The order of levels in a quartic potential in three dimensions

(a) A particle in three dimensions has H = −∇² + V with V = 2r⁴ + 9r³ − r²/2 (ħ²/2m = 1). Let E(n, ℓ) be the level with n radial nodes and angular momentum ℓ ≥ 0. Place E(1, 0) among the nodeless levels E(0, ℓ).
(b) As in (a), with V = 2r⁴ + 9r³ − 9r².

Bounds are rounded outwards (lower ones down, upper ones up). Percentages come from the rounded numbers as printed.

(a) Sector ℓ = 0. Here ∇²ψ = ψ″ + 2ψ′/r, with weight r². The harmonic potential V₀ = 16r² has levels eₙ = 4(4n + 3). Since
  V − V₀ + 17/3 = 2r⁴ + 9r³ − 33r²/2 + 17/3 = (r − 1)²(2r² + 13r + 3/2) + 6(r − 5/6)² ≥ 0
min–max gives E(1, 0) ≥ 28 − 17/3 = 67/3.

Take φ = r² e^(−6r) and the orthogonal χ = (r − 7/12)φ. Matrix elements are taken as (g, Hh) = ∫(g′h′ + Vgh). Averaging over the normalized φ², ⟨rⁿ⁺¹⟩/⟨rⁿ⟩ = (n + 7)/12, so ⟨1/r²⟩ = 24/5, ⟨1/r⟩ = 2, ⟨r⟩ = 7/12, ⟨r²⟩ = 7/18, ⟨r³⟩ = 7/24, ⟨r⁴⟩ = 35/144, ⟨r⁵⟩ = 385/1728 and ⟨r⁶⟩ = 385/1728. Then
  (φ, Hφ) = ⟨2r⁴ + 9r³ − r²/2 + 36 − 24/r + 4/r²⟩ = 35/72 + 21/8 − 7/36 + 36 − 48 + 96/5 = 607/60
  (φ, Hχ) = ⟨2r⁵ + 47r⁴/6 − 23r³/4 + 7r²/24 + 36r − 51 + 20/r − 7/(3r²)⟩ = 385/864 + 1645/864 − 161/96 + 49/432 + 21 − 51 + 40 − 56/5 = −1789/4320
  (χ, Hχ) = ⟨2r⁶ + 20r⁵/3 − 743r⁴/72 + 175r³/48 + 10319r²/288 − 78r + 225/4 − 91/(6r) + 49/(36r²)⟩ = 385/864 + 1925/1296 − 26005/10368 + 1225/1152 + 72233/5184 − 91/2 + 225/4 − 91/3 + 98/15 = 35509/25920
  ‖χ‖² = ⟨r² − 7r/6 + 49/144⟩ = 7/18 − 49/72 + 49/144 = 7/144
The Ritz values solve (E − 607/60)(E − 35509/1260) = 3200521/907200, so E(0, 0) ≤ 6032/315 − √((11381/1260)² + 3200521/907200) < 9.93 and E(1, 0) ≤ 6032/315 + √((11381/1260)² + 3200521/907200) < 28.38.

Sector ℓ = 1, where ψ = rf(r) times a harmonic and the weight is r⁴. The state f = e^(−a²r²/2) has ⟨rⁿ⁺²⟩/⟨rⁿ⟩ = (n + 5)/(2a²) and ⟨r⟩ = 8/(3√π·a), and kinetic energy 5a²/2. So ⟨H⟩ = 5a²/2 + 35/(2a⁴) + 72/(√π·a³) − 5/(4a²), which has a minimum near a = 1.98, and a = 2 gives E(0, 1) ≤ 10 + 35/32 + 9/√π − 5/16 = 345/32 + 9/√π < 15.86.

Sector ℓ = 3, where ψ = r³f(r) times a harmonic and the weight is r⁸. Here H ≥ inf U with U = V + div W − W² and div W = W′ + 8W/r. For W = 4r,
  div W = 36 and W² = 16r²
  U = 2r⁴ + 9r³ − 33r²/2 + 36
  U − 91/3 = 2r⁴ + 9r³ − 33r²/2 + 17/3 = (r − 1)²(2r² + 13r + 3/2) + 6(r − 5/6)² ≥ 0
so E(0, 3) ≥ 91/3 > 30.33.

So E(0, 1) < E(1, 0) < E(0, 3), with 22.33 ≤ E(1, 0) ≤ 28.38, a width of 38% of its numerical height above E(0, 0). These bounds don't place E(0, 2). Numerically (uncertified), E(1, 0) ≈ 24.718, E(0, 0) ≈ 8.699, E(0, 1) ≈ 15.795, E(0, 2) ≈ 23.549 and E(0, 3) ≈ 31.826.

(b) Sector ℓ = 0. Here ∇²ψ = ψ″ + 2ψ′/r, with weight r². The harmonic potential V₀ = 9r² has levels eₙ = 3(4n + 3). Since
  V − V₀ + 57/8 = 2r⁴ + 9r³ − 18r² + 57/8 = (r − 1)²(2r² + 13r + 4) + 2(r − 5/4)² ≥ 0
min–max gives E(1, 0) ≥ 21 − 57/8 = 111/8.

Take φ = r² e^(−5r) and the orthogonal χ = (r − 7/10)φ. Averaging over the normalized φ², ⟨rⁿ⁺¹⟩/⟨rⁿ⟩ = (n + 7)/10, so ⟨1/r²⟩ = 10/3, ⟨1/r⟩ = 5/3, ⟨r⟩ = 7/10, ⟨r²⟩ = 14/25, ⟨r³⟩ = 63/125, ⟨r⁴⟩ = 63/125, ⟨r⁵⟩ = 693/1250 and ⟨r⁶⟩ = 2079/3125. Then
  (φ, Hφ) = ⟨2r⁴ + 9r³ − 9r² + 25 − 20/r + 4/r²⟩ = 126/125 + 567/125 − 126/25 + 25 − 100/3 + 40/3 = 688/125
  (φ, Hχ) = ⟨2r⁵ + 38r⁴/5 − 153r³/10 + 63r²/10 + 25r − 85/2 + 20/r − 14/(5r²)⟩ = 693/625 + 2394/625 − 9639/1250 + 441/125 + 35/2 − 85/2 + 100/3 − 28/3 = −61/250
  (χ, Hχ) = ⟨2r⁶ + 31r⁵/5 − 1031r⁴/50 + 1701r³/100 + 2059r²/100 − 65r + 225/4 − 91/(5r) + 49/(25r²)⟩ = 4158/3125 + 21483/6250 − 64953/6250 + 107163/12500 + 14413/1250 − 91/2 + 225/4 − 91/3 + 98/15 = 893/625
  ‖χ‖² = ⟨r² − 7r/5 + 49/100⟩ = 14/25 − 49/50 + 49/100 = 7/100
The Ritz values solve (E − 688/125)(E − 3572/175) = 3721/4375, so E(0, 0) ≤ 11338/875 − √((6522/875)² + 3721/4375) < 5.448 and E(1, 0) ≤ 11338/875 + √((6522/875)² + 3721/4375) < 20.469.

Sector ℓ = 1, where ψ = rf(r) times a harmonic and the weight is r⁴. The state f = e^(−a²r²/2) has ⟨rⁿ⁺²⟩/⟨rⁿ⟩ = (n + 5)/(2a²) and ⟨r⟩ = 8/(3√π·a), and kinetic energy 5a²/2. So ⟨H⟩ = 5a²/2 + 35/(2a⁴) + 72/(√π·a³) − 45/(2a²), which has a minimum near a = 1.75, and a = 5/3 gives E(0, 1) ≤ 125/18 + 567/250 + 1944/(125√π) − 81/10 < 9.887.

Sector ℓ = 3, where ψ = r³f(r) times a harmonic and the weight is r⁸. Here H ≥ inf U with U = V + div W − W² and div W = W′ + 8W/r. For W = 7r/2,
  div W = 63/2 and W² = 49r²/4
  U = 2r⁴ + 9r³ − 85r²/4 + 63/2
  U − 329/16 = 2r⁴ + 9r³ − 85r²/4 + 175/16 = (r − 7/6)²(2r² + 41r/3 + 271/36) + (7/18)(r − 4/3)² ≥ 0
so E(0, 3) ≥ 329/16 > 20.562.

So E(0, 1) < E(1, 0) < E(0, 3), with 13.875 ≤ E(1, 0) ≤ 20.469, a width of 51% of its numerical height above E(0, 0). These bounds don't place E(0, 2). Numerically (uncertified), E(1, 0) ≈ 17.3518, E(0, 0) ≈ 4.5125, E(0, 1) ≈ 9.5993, E(0, 2) ≈ 15.5651 and E(0, 3) ≈ 22.1926.